Raising a lower bound a few operators at a time: the π electrons of cis-dichloroethylene with its C3–Cl4 bond stretched to 2.90 Å

cis-dichloroethylene (C₂H₂Cl₂, SMILES Cl/C=C\Cl, with its heavy atoms numbered from the left), with its C3–Cl4 bond stretched from 1.71 to 2.90 Å. Bond lengths in Å: C2–C3 1.32. We keep 6 electrons in 4 delocalized RHF/6-31G orbitals, named by their main parts, and freeze the other 42. Filled in the mean field: 1 = p(Cl1) + p(C2) + p(C3), 2 = p(Cl1) − p(C2) − p(C3), 3 = p(Cl4). Empty: 4 = p(C2) − p(C3).

Let a_p and b_p remove an up and a down electron from orbital p, and E_pq = a_p†a_q + b_p†b_q. Then H = Σ h_pq E_pq + ½ Σ (pq|rs) (E_pq E_rs − δ_qr E_ps) is defined by these rounded integrals, with h_pq = h_qp and (pq|rs) = (qp|rs) = (rs|pq). Any others are set to zero. That can drop small repulsion integrals. With that and the rounding, this H is only a model of the active space. Energies are in millihartree.
h11 = −1804, h22 = −1668, h33 = −1508, h44 = −1445, h12 = −2, h13 = 7, h14 = −35, h23 = −29, h24 = 19, h34 = 10
(11|11) = 379, (11|22) = 345, (11|33) = 147, (11|44) = 347, (22|22) = 344, (22|33) = 168, (22|44) = 362, (33|33) = 494, (33|44) = 164, (44|44) = 492
(12|12) = 123, (13|13) = 5, (14|14) = 67, (23|23) = 22, (24|24) = 90, (34|34) = 5
(11|12) = 34, (11|14) = 21, (11|23) = 41, (11|24) = −40, (11|34) = −13, (22|12) = −5, (22|13) = −7, (22|14) = −7, (22|23) = 37, (22|24) = 8, (22|34) = −3, (33|12) = −15, (33|13) = 7, (33|14) = −9, (33|23) = −67, (33|24) = 15, (33|34) = 14, (44|12) = −105, (44|13) = −28, (44|14) = 37, (44|23) = 45, (44|24) = 19, (44|34) = −5
(12|13) = 24, (12|14) = −19, (12|24) = −45, (12|34) = −7, (13|14) = −6, (13|23) = −4, (13|24) = −6, (14|23) = 2, (14|24) = −60, (14|34) = −15, (23|24) = −2, (23|34) = −4, (24|34) = 20

E₀ is the lowest energy of this finite-basis H for 6 electrons with total spin 0. ⟨H⟩ is linear in the moments γ_pq = ⟨E_pq⟩ and Γ(pq|rs) = ⟨E_pq E_rs⟩ − δ_qr γ_ps, the spin-free one- and two-electron reduced density matrices (RDMs). As H is real, we can take the state to be real, with γ_pq = γ_qp and Γ(pq|rs) = Γ(rs|pq) = Γ(qp|sr). Minimizing ⟨H⟩ over all values of the moments that meet a chosen set of necessary conditions is a semidefinite program, and gives a lower bound (the variational 2-RDM method, or bootstrap).

Our operators are the excitations E_pq, the triplet excitations M_pq = √6 b_p†a_q, the singlet pairs S_pq = b_q a_p + b_p a_q, the triplet pairs T_pq = √6 a_q a_p, the hole pairs S† and T†, and c_p = √2 a_p and c†. The square roots only clear fractions. Averaging a state over all directions of its spin leaves γ and Γ unchanged, so we always do so, for trial states too. Then γ and Γ determine the averages of our operators' products. Normal ordering gives
⟨E_pq†E_rs⟩ = δ_pr γ_qs + Γ(qp|rs)
⟨M_pq†M_rs⟩ = 3δ_pr γ_qs − Γ(qp|rs) − 2Γ(qs|rp)
⟨S_pq†S_rs⟩ = Γ(pr|qs) + Γ(ps|qr)
⟨T_pq†T_rs⟩ = Γ(pr|qs) − Γ(ps|qr)
For holes, add 2δ_pq w_rs + 2δ_rs w_pq − δ_ps w_rq − δ_rq w_ps to each Γ(pq|rs), where w = δ − γ.

The N-representability conditions that we impose are:
- Sum rules, two for the number of electrons and one for the total spin: Σ γ_pp = 6, Σ_r Γ(pq|rr) = 5γ_pq and Σ_r Γ(pr|rq) = −γ_pq.
- Box bounds: 0 ≤ γ_pp ≤ 2, 0 ≤ Γ(pp|qq) ≤ 4, and any other γ is within ±1 and Γ within ±2.
- ⟨A†A⟩ ≥ 0 for each single operator A above.
- The square O†O has ⟨O†O⟩ ≥ 0 for every real combination O of the operators in a chosen basis, so that their moment matrix ⟨A†B⟩ is positive semidefinite. It has a block for each type of operator, and the constant 1 counts as type E. Complete blocks give the P (S, T), Q (S†, T†) and G (E, M) conditions. With only two holes, Q alone would already be exact.

This H is small enough to diagonalize, so we do that first. To make a trial state, we take the main kets of the exact lowest state, and optimize and round their amplitudes. This trial state, which we don't normalize, gives an upper bound. In its kets, pq creates the singlet pair a_p†b_q† + a_q†b_p†, and pp creates a_p†b_p†.
ψ = 100|11 22 33⟩ − 14|11 33 44⟩ − 9|12 33 44⟩ − 8|22 33 44⟩ + 3|11 23 44⟩ − 2|13 22 44⟩
Its energy is U ≈ −6434.476, and its correlation energy, counted from its first ket, is 31. The orbitals hold 1.97, 1.95, 2.00 and 0.09 electrons, each rounded separately. By the gap we mean U minus the lower bound, and by a gain or loss a rise or fall of the lower bound. We also solve with complete blocks beforehand, and use that bound and E₀ to judge our progress and decide when to stop.

We start with the operators that act only within orbitals {2, 4}:
Block E: 1, E22, E24, E42, E44
Block M: M22, M24, M42, M44
Block S: S22, S24, S44
Block S†: S22†, S24†, S44†
Block T: T24
Block T†: T24†
Block c: c2, c4
Block c†: c2†, c4†
The bound is then −10441.

At each step we look for single operators or small groups that would rule out the current minimizer, and shortlist them, mainly by cheap estimates that use ψ. We try each candidate by solving again, and keep the one that raises the bound most per operator. Those that we show or work through are picked afterwards: the winner, and a sample that favours large gains and violations. Choices are made before rounding, and ties or very near ties are broken arbitrarily. Gains, losses and computed bounds follow from the rounded gaps, so a very small gain or loss shows as zero. Moments, matrix entries, weights and other diagnostics are each rounded from unrounded values, so they can disagree in the last digits, or show as zero when small. Numbers are computed in floating point unless they are called proved. Proved bounds are rounded outwards, and the windows between them come from the printed numbers, as do percentages. By the minimizer we mean the optimal moments, taken near their analytic centre if they aren't unique.

The dual solution is a certificate: it writes ⟨H⟩ as the bound plus nonnegative terms, such as weighted squares. A term's slack is its value in ψ, so the slacks add up to the gap and show where the bound, or ψ, falls short. In a tight certificate, an operator's square can therefore have a large weight only if the operator nearly annihilates ψ. A certificate's split into squares isn't unique, so squares that we quote in different places can come from different splits. In tables, O combines the new operators, and perhaps some already in the basis, so that its square has a negative average at the minimizer.

Step 1. The gap is 4007. We try 51 candidates, and show 7.
The off-diagonal moments that lower the minimizer's energy most, relative to ψ, are Γ(12|44) = 2 (0.08 in ψ; coefficient −210 in ⟨H⟩, counting every term with this moment), Γ(23|33) = 2 (−0.01 in ψ; coefficient −134 in ⟨H⟩), Γ(12|12) = −2 (0.02 in ψ; coefficient 123 in ⟨H⟩) and Γ(14|42) = 2 (−0.04 in ψ; coefficient −120 in ⟨H⟩).
add | O | ⟨O†O⟩ | in ψ | gain
E32 | E24 − E32 | −4.0 | 0.06 | 173
M12 | M12 + M44 | −12 | <0.1 | 651
M13 | M13 + M22 | −12 | 0.2 | 164
M14 | M14 + M22 | −12 | 0.1 | 1164
S14 | S14 − S24 | −8.0 | 0.01 | 724
S14† | S14† − S22† | −7.9 | 0.08 | 681
T13 | T24 − 0.5 T13 | −2.5 | 1.6 | 16
We keep M14. To see why M14 and M42 go together, note that M14|12 33 44⟩ = M42|11 22 33⟩. These kets have amplitudes −9 and 100 in ψ, so they cancel in M14 + 0.09 M42. Its square averages to 0.039 in ψ, against 0.086 for M14 alone. The new certificate has M14 in the square of M14 + 0.29 M24 + 0.13 M22 + 0.11 M42 + …, with weight 178, and its cross terms with M14 supply all of the coefficient −210 of Γ(12|44) in ⟨H⟩.

Step 2. The gap is 2843. We try 50 candidates, and show 10.
(a) The minimizer has Γ(12|42) = 2 (0.00 in ψ; coefficient −90 in ⟨H⟩) and Γ(11|24) = 2 (0.00 in ψ; coefficient −80 in ⟨H⟩). For A = M12, B = M14 and C = M24,
⟨A†A⟩ = 3γ22 − 2Γ(11|22) − Γ(12|21) = 0.16
⟨A†B⟩ = 3γ24 − 2Γ(11|24) − Γ(12|41) = −6, ⟨B†B⟩ = 3γ44 − 2Γ(11|44) − Γ(14|41) = 0.16
⟨A†C⟩ = −3Γ(12|42) = −6, ⟨B†C⟩ = −2Γ(12|44) − Γ(14|42) = −0.17, ⟨C†C⟩ = 3γ44 − 2Γ(22|44) − Γ(24|42) = 0.19
So O = A + 0.7B + 0.7C has ⟨O†O⟩ = −17, against less than 0.1 in ψ.
Adding M12 would constrain Γ(12|42), Γ(11|24), Γ(12|41), Γ(14|22) and Γ(14|42), whose box-bound terms have slack 180 + 95 + 34 + 34 + 13 = 356. It gains 443.
(b) The minimizer has Γ(12|23) = 2 (−0.01 in ψ; coefficient 0 in ⟨H⟩), Γ(13|22) = 2 (0.01 in ψ; coefficient −14 in ⟨H⟩), γ11 = 1.95, γ22 = 1.94, Γ(11|33) = 3.90, Γ(13|31) = −1.95 and Γ(22|22) = 1.94. For O = M22 + M31,
⟨O†O⟩ = [3γ22 − 3Γ(22|22)] + [3γ11 − 2Γ(11|33) − Γ(13|31)] − 2[2Γ(12|23) + Γ(13|22)] = 0.00 + 0.00 − 12.00 = −12.00, against 0.1 in ψ.
Adding M31 would constrain Γ(13|44), Γ(14|43), Γ(12|43), Γ(13|14) and 4 more, whose box-bound terms have slack 106 + 63 + 28 + 24 + 79 = 300. It gains 187.
(c) The minimizer has Γ(12|14) = 2 (0.00 in ψ; coefficient −38 in ⟨H⟩). For A = S11† and B = S24†,
⟨A†A⟩ = 4 − 4γ11 + 2Γ(11|11) = 0.10
⟨A†B⟩ = 2Γ(12|14) = 4, ⟨B†B⟩ = 2 − γ22 − γ44 + Γ(22|44) + Γ(24|42) = 0
So O = A − B has ⟨O†O⟩ = −7.9, against 0.02 in ψ.
Adding S11† would constrain Γ(12|12), Γ(14|14) and Γ(12|14), whose box-bound terms have slack 249 + 124 + 76 = 449. It gains 440.
Gains from other candidates: E31 → 187; M13 → 190; M21 → 282; M34 → 308; S11 → 229; S14† → 220; T23† → 4.
We keep M12. The operator M12 + 0.7 M22 puts an electron into the combination of orbitals φ1 + 0.7φ2 (where φ_p is orbital p), which already holds 2.00 electrons. So its square averages to only 0.0017 in ψ, against 0.039 for M12 alone. The new certificate has M12 in the square of M12 + 0.67 M14 + 0.53 M44 + 0.37 M24 + 0.32 M22 + …, with weight 41, and its cross terms with M12 supply all of the coefficient −90 of Γ(12|42) in ⟨H⟩.

Step 3. The gap is 2400. We try 50 candidates, and show 10.
Terms with most slack, taking at most one from each block: 203(2 − Γ(23|33)) has 409; 123(2 + Γ(12|12)) has 249; 69(2 + Γ(23|44)) has 136.
(a) The minimizer has Γ(23|33) = 2 (−0.01 in ψ; coefficient −134 in ⟨H⟩) and Γ(13|32) = 2 (−0.04 in ψ; coefficient −8 in ⟨H⟩). For A = M32, B = M33 and C = M12,
⟨A†A⟩ = 3γ22 − 2Γ(22|33) − Γ(23|32) = 0
⟨A†B⟩ = 3γ23 − 3Γ(23|33) = −8.40, ⟨B†B⟩ = 3γ33 − 3Γ(33|33) = 0
⟨A†C⟩ = −Γ(12|23) − 2Γ(13|22) = −6, ⟨B†C⟩ = −Γ(12|33) − 2Γ(13|32) = −6, ⟨C†C⟩ = 3γ22 − 2Γ(11|22) − Γ(12|21) = 0.37
So O = A + B + 0.9C has ⟨O†O⟩ = −38, against less than 0.1 in ψ.
Adding M32 and M33 would constrain Γ(23|33), Γ(23|44), Γ(13|32), Γ(12|33) and 8 more, whose box-bound terms have slack 409 + 136 + 131 + 81 + 202 = 959. They gain 967, and separately they gain 161 and 298.
(b) The minimizer has Γ(13|24) = 2 (0.00 in ψ; coefficient −12 in ⟨H⟩), γ11 = 1.88, γ44 = 0.18, Γ(13|31) = −1.88 and Γ(24|42) = −0.12. For O = E24 − E31,
⟨O†O⟩ = [γ44 + Γ(24|42)] + [γ11 + Γ(13|31)] − 2Γ(13|24) = 0.06 + 0.00 − 4.00 = −3.94, against 0.06 in ψ.
Adding E31 would constrain Γ(13|44), Γ(13|24), Γ(13|42) and Γ(13|22), whose box-bound terms have slack 106 + 24 + 24 + 23 = 177. It gains 186.
(c) The minimizer has Γ(12|14) = 2 (0.00 in ψ; coefficient −38 in ⟨H⟩), γ22 = 1.94, Γ(11|11) = 1.88 and Γ(22|44) = 0.25. For O = S11† − S24†,
⟨O†O⟩ = [4 − 4γ11 + 2Γ(11|11)] + [2 − γ22 − γ44 + Γ(22|44) + Γ(24|42)] − 4Γ(12|14) = 0.24 + 0.01 − 8.00 = −7.75, against 0.02 in ψ.
Adding S11† would constrain Γ(12|12), Γ(14|14) and Γ(12|14), whose box-bound terms have slack 249 + 124 + 76 = 449. It gains 432.
Gains from other candidates: E13 → 173; E13 and E23 → 464; M13 → 204; M31 → 284; M34 → 344; S23† → 95; T34† → 12.
We keep M32 and M33. The new certificate has M33 in the square of M32 + 0.56 M33 − 0.4 M22 + 0.14 M14 + …, with weight 75, and its cross terms with M33 supply −12 of the coefficient −18 of Γ(14|33) in ⟨H⟩.

Step 4. The gap is 1433. We try 50 candidates, and show 11.
Slack in each block or other part of the certificate, leaving out any that rounds to zero: box bounds 1383, single operators 5, M 42, S† 3.
(a) The minimizer has Γ(13|42) = 2 (0.00 in ψ; coefficient −12 in ⟨H⟩), γ33 = 2.00, γ44 = 0.24, Γ(13|31) = −1.83 and Γ(24|42) = −0.16. For O = E13 − E24,
⟨O†O⟩ = [γ33 + Γ(13|31)] + [γ44 + Γ(24|42)] − 2Γ(13|42) = 0.17 + 0.08 − 4.00 = −3.75, against 0.08 in ψ.
Adding E13 would constrain Γ(13|44) and Γ(13|42), whose box-bound terms have slack 106 + 24 = 130. It gains 187.
(b) The minimizer has Γ(12|14) = 2 (0.00 in ψ; coefficient −38 in ⟨H⟩), Γ(14|14) = −2 (−0.15 in ψ; coefficient 67 in ⟨H⟩), Γ(11|11) = 1.83, Γ(22|44) = 0.35, Γ(24|44) = 0.03 and Γ(44|44) = 0.23. For O = S11 − S24 + 0.9 S44,
⟨O†O⟩ = 2Γ(11|11) + [Γ(22|44) + Γ(24|42)] + 1.62Γ(44|44) − 4Γ(12|14) + 3.6Γ(14|14) − 3.6Γ(24|44) = 3.66 + 0.19 + 0.37 − 8.00 − 7.20 − 0.11 = −11.09, against 3.5 in ψ.
Adding S11 would constrain Γ(12|12), Γ(14|14) and Γ(12|14), whose box-bound terms have slack 249 + 124 + 76 = 449. It gains 228.
(c) The minimizer has Γ(13|33) = −2 (0.01 in ψ; coefficient 14 in ⟨H⟩), γ11 = 1.83, γ13 = 0.50, Γ(11|33) = 3.66 and Γ(33|33) = 2.00. For O = M31 − M33,
⟨O†O⟩ = [3γ11 − 2Γ(11|33) − Γ(13|31)] + [3γ33 − 3Γ(33|33)] − 2[3γ13 − 3Γ(13|33)] = 0.00 + 0.00 − 15.00 = −15.00, against less than 0.1 in ψ.
Adding M31 would constrain Γ(13|44), Γ(12|13), Γ(14|43), Γ(13|33) and 6 more, whose box-bound terms have slack 106 + 96 + 65 + 28 + 122 = 417. It gains 340.
Gains from other candidates: M21 → 407; M34 → 444; S11 and S33 → 274; S11† → 430; S12† → 113; T23 → 1; T34 → 34; T14† → 19.
We keep M34, which moves an electron from p(C2) − p(C3) to p(Cl4) and flips its spin. Since M34 puts an electron into the nearly full p(Cl4), it nearly annihilates ψ, and its square averages to only 0.0075 there. The new certificate has M34 in the square of M34 − 0.49 M32 + 0.19 M14 − 0.14 M33 + …, with weight 70, and its cross terms with M34 supply −54 of the coefficient −56 of Γ(13|44) in ⟨H⟩.

Step 5. The gap is 989. We try 43 candidates, and show 13.
Terms with most slack: 123(2 + Γ(12|12)) has 249; 67(2 + Γ(14|14)) has 124.
(a) The minimizer has Γ(12|14) = 2 (0.00 in ψ; coefficient −38 in ⟨H⟩). For A = S11† and B = S24†,
⟨A†A⟩ = 4 − 4γ11 + 2Γ(11|11) = 0
⟨A†B⟩ = 2Γ(12|14) = 4, ⟨B†B⟩ = 2 − γ22 − γ44 + Γ(22|44) + Γ(24|42) = 0.01
So O = A − B has ⟨O†O⟩ = −8.0, against 0.02 in ψ.
Adding S11† would constrain Γ(12|12), Γ(14|14) and Γ(12|14), whose box-bound terms have slack 249 + 124 + 76 = 449. It gains 448.
(b) The minimizer has Γ(13|33) = −2 (0.01 in ψ; coefficient 14 in ⟨H⟩) and Γ(12|13) = −2 (0.00 in ψ; coefficient 48 in ⟨H⟩). For A = M31, B = M12 and C = M33,
⟨A†A⟩ = 3γ11 − 2Γ(11|33) − Γ(13|31) = 0
⟨A†B⟩ = −3Γ(12|13) = 6, ⟨B†B⟩ = 3γ22 − 2Γ(11|22) − Γ(12|21) = 0.28
⟨A†C⟩ = 3γ13 − 3Γ(13|33) = 6, ⟨B†C⟩ = −Γ(12|33) − 2Γ(13|32) = −0.17, ⟨C†C⟩ = 3γ33 − 3Γ(33|33) = 0.28
So O = A − 0.7B − 0.7C has ⟨O†O⟩ = −17, against 0.1 in ψ.
Adding M31 would constrain Γ(12|13), Γ(14|33), Γ(13|14), Γ(13|33) and 5 more, whose box-bound terms have slack 96 + 50 + 24 + 24 + 73 = 267. It gains 282.
Gains from other candidates: E14, E23 and E32 → 172; E34 → 21; M13 → 132; M21 → 395; M43 → 113; S11 → 229; S11† and S33† → 528; S12† → 103; S23† → 51; T13† → 16; T34† → 17.
We keep S11†. Since S11† puts an electron into the nearly full orbital 1, it nearly annihilates ψ, and its square averages to only 0.025 there. The new certificate has S11† in the square of S11† + 0.47 S22† + 0.25 S44† − 0.14 S24†, with weight 66, and its cross terms with S11† supply all of the coefficient 123 of Γ(12|12) in ⟨H⟩.

Step 6. The gap is 541. We try 40 candidates, and show 13.
Slack by part: box bounds 498, single operators 1, M 38, S† 4.
(a) The minimizer has γ34 = 0.39 (0.00 in ψ; coefficient 20 in ⟨H⟩) and Γ(22|34) = −0.48 (0.00 in ψ; coefficient −6 in ⟨H⟩). For A = T23† and B = T24†,
⟨A†A⟩ = 6 − 3γ22 − 3γ33 + Γ(22|33) − Γ(23|32) = 0
⟨A†B⟩ = −3γ34 + Γ(22|34) − Γ(23|42) = −1.86, ⟨B†B⟩ = 6 − 3γ22 − 3γ44 + Γ(22|44) − Γ(24|42) = 0
So O = A + B has ⟨O†O⟩ = −3.7, against 0 in ψ.
Adding T23† gains 19.
(b) The minimizer has Γ(14|34) = 2 (0.04 in ψ; coefficient −30 in ⟨H⟩), Γ(11|33) = 3.70, Γ(13|31) = −1.76 and Γ(44|44) = 0.22. For O = S44 − 0.8 S13,
⟨O†O⟩ = 2Γ(44|44) + 0.64[Γ(11|33) + Γ(13|31)] − 3.2Γ(14|34) = 0.44 + 1.24 − 6.40 = −4.72, against 1.3 in ψ.
Adding S13 would constrain Γ(14|34), Γ(12|34) and Γ(14|32), whose box-bound terms have slack 59 + 28 + 8 = 95. It gains 45.
Gains from other candidates: E12 → 20; E21 → 79; E31 → 45; E41 → 65; M13 → 123; M31 → 278; S23† → 140; S33† → 80; T13 → 9; T12† → 60; T13† → 16.
We keep M31. The new certificate has M31 in the square of M31 + 0.41 M34 − 0.2 M12 + 0.16 M32 + …, with weight 41, and its cross terms with M31 supply all of the coefficient 48 of Γ(12|13) in ⟨H⟩.

Step 7. The gap is 263.2. We try 39 candidates, and show 9.
(a) The minimizer has Γ(13|23) = 2 (0.00 in ψ; coefficient −8 in ⟨H⟩) and Γ(23|43) = 2 (0.00 in ψ; coefficient −8 in ⟨H⟩). For A = M23, B = M31 and C = M34,
⟨A†A⟩ = 3γ33 − 2Γ(22|33) − Γ(23|32) = 0.16
⟨A†B⟩ = −3Γ(13|23) = −6, ⟨B†B⟩ = 3γ11 − 2Γ(11|33) − Γ(13|31) = 0.09
⟨A†C⟩ = −3Γ(23|43) = −6, ⟨B†C⟩ = 3γ14 − Γ(13|34) − 2Γ(14|33) = −0.09, ⟨C†C⟩ = 3γ44 − 2Γ(33|44) − Γ(34|43) = 0.11
So O = A + 0.7B + 0.7C has ⟨O†O⟩ = −17, against 0.2 in ψ.
Adding M23 would constrain Γ(23|23), Γ(12|34), Γ(13|23), Γ(23|43) and Γ(14|32), whose box-bound terms have slack 44 + 28 + 16 + 16 + 8 = 112. It gains 125.9.
(b) The minimizer has Γ(23|43) = 2 (0.00 in ψ; coefficient −8 in ⟨H⟩), γ22 = 1.95, γ33 = 1.93, γ44 = 0.23, Γ(22|44) = 0.35, Γ(24|42) = −0.17 and Γ(33|33) = 1.87. For O = S24† − S33†,
⟨O†O⟩ = [2 − γ22 − γ44 + Γ(22|44) + Γ(24|42)] + [4 − 4γ33 + 2Γ(33|33)] − 4Γ(23|43) = 0.00 + 0.02 − 8.00 = −7.98, against 0 in ψ.
Adding S33† would constrain Γ(23|23), Γ(23|43), Γ(13|13) and Γ(34|34), whose box-bound terms have slack 44 + 16 + 10 + 10 = 80. It gains 80.0.
Gains from other candidates: E11, E23 and E34 → 57.1; M13 → 63.0; M43 → 104.7; S33 → 28.6; S12† → 30.1; S34† → 35.5; T13† → 16.0.
We keep M23.

Step 8. The gap is 137.3. We try 35 candidates, and show 8.
(a) The minimizer has Γ(34|34) = −2 (0.00 in ψ; coefficient 5 in ⟨H⟩), γ33 = 1.92, γ44 = 0.26, Γ(33|44) = 0.40 and Γ(34|43) = −0.14. For O = M34 − 0.7 M43,
⟨O†O⟩ = [3γ44 − 2Γ(33|44) − Γ(34|43)] + 0.49[3γ33 − 2Γ(33|44) − Γ(34|43)] + 4.2Γ(34|34) = 0.12 + 2.50 − 8.40 = −5.78, against 2.8 in ψ.
Adding M43 would constrain Γ(14|34), Γ(14|32) and Γ(34|34), whose box-bound terms have slack 59 + 22 + 10 = 91. It gains 88.0.
(b) The minimizer has Γ(13|13) = −2 (0.00 in ψ; coefficient 5 in ⟨H⟩), γ11 = 1.88, Γ(11|33) = 3.65 and Γ(13|31) = −1.77. For O = M13 − M31,
⟨O†O⟩ = [3γ33 − 2Γ(11|33) − Γ(13|31)] + [3γ11 − 2Γ(11|33) − Γ(13|31)] + 6Γ(13|13) = 0.23 + 0.11 − 12.00 = −11.66, against 0.1 in ψ.
Adding M13 would constrain Γ(13|13), whose box-bound term has slack 10. It gains 14.8.
(c) The minimizer has Γ(14|34) = 2 (0.04 in ψ; coefficient −30 in ⟨H⟩) and Γ(44|44) = 0.21. For O = S13† − 0.7 S44†,
⟨O†O⟩ = [2 − γ11 − γ33 + Γ(11|33) + Γ(13|31)] + 0.49[4 − 4γ44 + 2Γ(44|44)] − 2.8Γ(14|34) = 0.08 + 1.66 − 5.60 = −3.86, against 1.8 in ψ.
Adding S13† would constrain Γ(14|34) and Γ(14|32), whose box-bound terms have slack 59 + 22 = 81. It gains 76.9.
Gains from other candidates: E14 and E43 → 65.0; M41 → 78.0; S33† → 23.0; T13† → 22.3; T14† → 0.9.
We keep M43, which moves an electron from p(Cl4) to p(C2) − p(C3) and flips its spin.

Step 9. The gap is 49.3. We try 30 candidates.
Slack by part: box bounds 10.0, single operators 2.4, M 30.5, S† 6.4.
Terms with most slack: the square of M14 − 0.3 M33 + 0.26 M42 − 0.13 M44 + … with weight 81 has 19; 5.0(2 + Γ(13|13)) has 10.
Off the diagonal, the energy is lowered most by Γ(14|24) = 0.42 (0.17 in ψ; coefficient −120 in ⟨H⟩), Γ(14|14) = −0.40 (−0.15 in ψ; coefficient 67 in ⟨H⟩), Γ(24|42) = −0.19 (−0.03 in ψ; coefficient 90 in ⟨H⟩) and Γ(23|33) = 0.07 (−0.01 in ψ; coefficient −134 in ⟨H⟩).
As a check, we then solve for each operator not yet in block E, with these gains: E11 → 2.1; E12 → 3.2; E13 → 0.5; E14 → 1.9; E21 → 2.5; E23 → 0.0; E31 → 0.0; E32 → 0.0; E33 → 2.1; E34 → 1.9; E41 → 8.7; E43 → 0.0.
And for each not yet in block M: M11 → 0.0; M13 → 16.3; M21 → 13.3; M41 → 22.2.
And for each not yet in block S: S11 → 0.0; S12 → 0.6; S13 → 0.0; S14 → 0.0; S23 → 0.0; S33 → 0.0; S34 → 0.0.
And for each not yet in block S†: S12† → 24.8; S13† → 7.3; S14† → 1.2; S23† → 5.8; S33† → 12.4; S34† → 3.6.
And for each not yet in block T†: T12† → 2.4; T13† → 5.7; T14† → 2.4; T23† → 2.6; T34† → 0.4.
And for each not yet in block c†: c1† → 1.1; c3† → 0.0.
The best of these is also the best of our candidates. We keep S12†. Note that S12†|12 33 44⟩ = −S44†|11 22 33⟩. These kets have amplitudes −9 and 100 in ψ, so they cancel in S12† − 0.09 S44†. Its square averages to 0 in ψ, against 0.031 for S12† alone. The new certificate has S12† in the square of S12† − 0.11 S44† + 0.1 S24† + 0.09 S22† + …, with weight 251, and its cross terms with S12† supply −107 of the coefficient −120 of Γ(14|24) in ⟨H⟩.

Step 10. The gap is 24.52. We try 25 candidates.
Terms with most slack: 5.0(2 + Γ(13|13)) has 10; the square of M14 − 0.57 M44 − 0.56 M33 − 0.55 M12 + … with weight 25 has 8.
Off the diagonal, the energy is lowered most by Γ(13|13) = −2 (0.00 in ψ; coefficient 5 in ⟨H⟩), Γ(23|33) = 0.04 (−0.01 in ψ; coefficient −134 in ⟨H⟩) and Γ(14|34) = 0.25 (0.04 in ψ; coefficient −30 in ⟨H⟩).
As a check, we then solve for each operator not yet in block E, with these gains: E11 → 0.63; E12 → 0.00; E13 → 0.79; E14 → 0.00; E21 → 0.07; E23 → 0.00; E31 → 0.00; E32 → 0.03; E33 → 0.63; E34 → 0.46; E41 → 0.11; E43 → 0.00.
And for each not yet in block M: M11 → 0.00; M13 → 13.60; M21 → 7.14; M41 → 8.25.
And for each not yet in block S†: S13† → 5.26; S14† → 3.37; S23† → 5.93; S33† → 10.83; S34† → 2.33.
And for each not yet in block T†: T12† → 1.50; T13† → 5.23; T14† → 0.06; T23† → 1.28; T34† → 0.13.
The best of these is also the best of our candidates. We keep M13. The operator M13 + 0.7 M23 puts an electron into the combination of orbitals φ1 + 0.7φ2, which already holds 2.00 electrons. So its square averages to only 0.0020 in ψ, against 0.083 for M13 alone. The new certificate has M13 in the square of M14 + 0.76 M13 + 0.71 M22 + 0.54 M23 + …, with weight 15.

If a square averages to −v at the minimizer, forcing it up to zero should raise the bound by about kv²/2, where k is its stiffness. A new operator often gains more than that, since it allows other squares too. One extra solve gives the stiffness of every square: 1/k = gᵀ(∇²Φ)⁻¹g, where g is the gradient of that average with respect to the independent moments, and Φ = −μ Σ log det is the interior-point solver's barrier, summed over the blocks and scalar inequalities, at the central path's point with μ = gap/200. These estimates can be a poor guide, so we leave them out at steps where box bounds account for much of the gap, and out of a step's table, or its set of worked examples, if that has an estimate far above the gap.

Step 11. The gap is 10.92. We try 23 candidates, and show 10.
Slack by part: single operators 0.3, M 9.6, S† 1.0.
(a) The minimizer has Γ(14|32) = −0.36 (0.00 in ψ; coefficient 4 in ⟨H⟩). For A = S24† and B = S13†,
⟨A†A⟩ = 2 − γ22 − γ44 + Γ(22|44) + Γ(24|42) = 0.00
⟨A†B⟩ = Γ(12|34) + Γ(14|32) = −0.18, ⟨B†B⟩ = 2 − γ11 − γ33 + Γ(11|33) + Γ(13|31) = 0.03
So O = A + 0.9B has ⟨O†O⟩ = −0.30, against 0.001 in ψ.
Adding S13† would give the enlarged matrix the lowest eigenvalue −0.21, whose eigenvector's square has stiffness 390, which suggests a gain of 8.6. It gains 7.65.
(b) The minimizer has Γ(14|32) = −0.36 (0.00 in ψ; coefficient 4 in ⟨H⟩) and Γ(12|34) = 0.19 (0.00 in ψ; coefficient −14 in ⟨H⟩). For A = T13† and B = T24†,
⟨A†A⟩ = 6 − 3γ11 − 3γ33 + Γ(11|33) − Γ(13|31) = 0
⟨A†B⟩ = Γ(12|34) − Γ(14|32) = 0.55, ⟨B†B⟩ = 6 − 3γ22 − 3γ44 + Γ(22|44) − Γ(24|42) = 0
So O = A − B has ⟨O†O⟩ = −1.1, against 0 in ψ.
Adding T13† would give eigenvalue −0.55 and stiffness 30, so we expect 4.5. It gains 3.44.
Gains from other candidates: E14 and E23 → 2.92; E32 and E41 → 1.48; M21 → 6.14; M41 → 6.56; S34† → 1.65; T12† and T23† → 2.22; T14† → 0.14; T34† → 0.12.
We keep S13†.

Step 12. The gap is 3.27. We try 23 candidates, and show 10.
(a) The minimizer has Γ(33|44) = 0.20 (0.17 in ψ) and Γ(24|34) = −0.12 (−0.06 in ψ; coefficient 40 in ⟨H⟩). For A = M34, B = M24, C = M42 and D = M41,
⟨A†A⟩ = 3γ44 − 2Γ(33|44) − Γ(34|43) = 0.024
⟨A†B⟩ = −2Γ(23|44) − Γ(24|43) = 0.059, ⟨B†B⟩ = 3γ44 − 2Γ(22|44) − Γ(24|42) = 0.174
⟨A†C⟩ = −3Γ(24|34) = 0.353, ⟨B†C⟩ = −3Γ(24|24) = 0.82, ⟨C†C⟩ = 3γ22 − 2Γ(22|44) − Γ(24|42) = 5.67
⟨A†D⟩ = −3Γ(14|34) = −0.26, ⟨B†D⟩ = −3Γ(14|24) = −0.56, ⟨C†D⟩ = 3γ12 − 2Γ(12|44) − Γ(14|42) = −0.02, ⟨D†D⟩ = 3γ11 − 2Γ(11|44) − Γ(14|41) = 5.67
So O = A + 0.7B − 0.16C + 0.1D has ⟨O†O⟩ = −0.033, against 0.010 in ψ.
Adding M41 would give eigenvalue −0.065 and stiffness 1800, so we expect 3.8, except that a gain can't exceed the gap. It gains 2.78.
(b) The minimizer has Γ(24|34) = −0.12 (−0.06 in ψ; coefficient 40 in ⟨H⟩) and Γ(22|33) = 3.863 (3.887 in ψ). For A = S23†, B = S22† and C = S44†,
⟨A†A⟩ = 2 − γ22 − γ33 + Γ(22|33) + Γ(23|32) = 0
⟨A†B⟩ = −2γ23 + 2Γ(22|23) = 0.002, ⟨B†B⟩ = 4 − 4γ22 + 2Γ(22|22) = 0.08
⟨A†C⟩ = 2Γ(24|34) = −0.24, ⟨B†C⟩ = 2Γ(24|24) = −0.54, ⟨C†C⟩ = 4 − 4γ44 + 2Γ(44|44) = 3.77
So O = A + 0.8B + 0.2C has ⟨O†O⟩ = −0.064, against 0.013 in ψ.
Adding S23† would give eigenvalue −0.053 and stiffness 1100, so we expect 1.5. It gains 2.49.
Gains from other candidates: E32 → 0.13; E32 and E34 → 0.97; T12† → 1.10; T12† and T34† → 1.43; T13† → 0.32; T14† → 0.41; T23† → 0.02; T34† → 0.49.
We keep M41.

With 13 operators added, the bound is −6434.969 and the gap is 0.493. We stop here, because little is left to gain in this way.

To judge what completing one block would gain, we can add up kv²/2 over the negative eigenvectors that it would have at the last minimizer:
block | lowest eigenvalue | Σ kv²/2 | gain
E | −0.017 | 0.29 | 0.199
M | −0.016 | 0.12 | 0.165
S | 0.0010 | 0 | 0.000
S† | −0.019 | 0.33 | 0.202
T | 0.0092 | 0 | 0.000
T† | −0.028 | 0.23 | 0.200
Completing every block, which gives all of P, Q and G, would leave a gap of 0.291. Adding the T1 and T2 conditions as well, ⟨O†O + OO†⟩ ≥ 0 for every cubic O, would leave 0.291.

Call an orbital full if it holds over 1.5 electrons in ψ, empty if under 0.5, and otherwise half-full. This is what the bound loses when a whole class of operators is taken out of the basis, leaving aside the constant and any linear operators:
block | takes electrons from | puts them into | operators | loss
E | full | full | 1 | 0.000
E | empty | full | 1 | 0.000
E | full | empty | 1 | 0.000
E | empty | empty | 1 | 0.000
M | full | full | 7 | 1700
M | empty | full | 3 | 481
M | full | empty | 3 | 91.6
M | empty | empty | 1 | 66.9
S | full, full | – | 1 | 0.000
S | empty, full | – | 1 | 0.000
S | empty, empty | – | 1 | 0.000
S† | – | full, full | 4 | 265.1
S† | – | empty, full | 1 | 7.12
S† | – | empty, empty | 1 | 2.141
T | empty, full | – | 1 | 0.000
T† | – | empty, full | 1 | 0.000

The sum-of-squares certificate for the conditions that we chose, rounded to rational numbers and verified in exact arithmetic, proves E₀ ≥ −6434.969. These are some of its main squares:
weight | operator | slack
208 | S12† + 0.26 S13† + 0.11 S22† − 0.11 S24† + … | 0.011
126 | S11† + 0.26 S22† + 0.12 S44† + … | 0.004
109 | M24 + 0.24 M14 − 0.15 M44 + 0.14 M12 + … | 0.054
106 | M34 + 0.22 M31 − 0.21 M32 − 0.04 M42 + … | 0.123
71 | M33 + 0.59 M44 + 0.41 M12 + 0.33 M32 + … | 0.098
37 | M14 + 0.52 M44 + 0.47 M12 + 0.44 M22 + … | 0.018
The operator S22† + 1.4 S12† puts an electron into the combination of orbitals φ2 + 1.4φ1, which already holds 2.00 electrons. So its square averages to only 0.00075 in ψ, against 0.075 for S22† alone.

With the trial state, we have proved −6434.969 ≤ E₀ ≤ −6434.475, a window of 0.494, or 1.6% of ψ's correlation energy. Our earlier diagonalization gave E₀ ≈ −6434.767, so the lower bound is off by 0.202 and the upper by 0.292.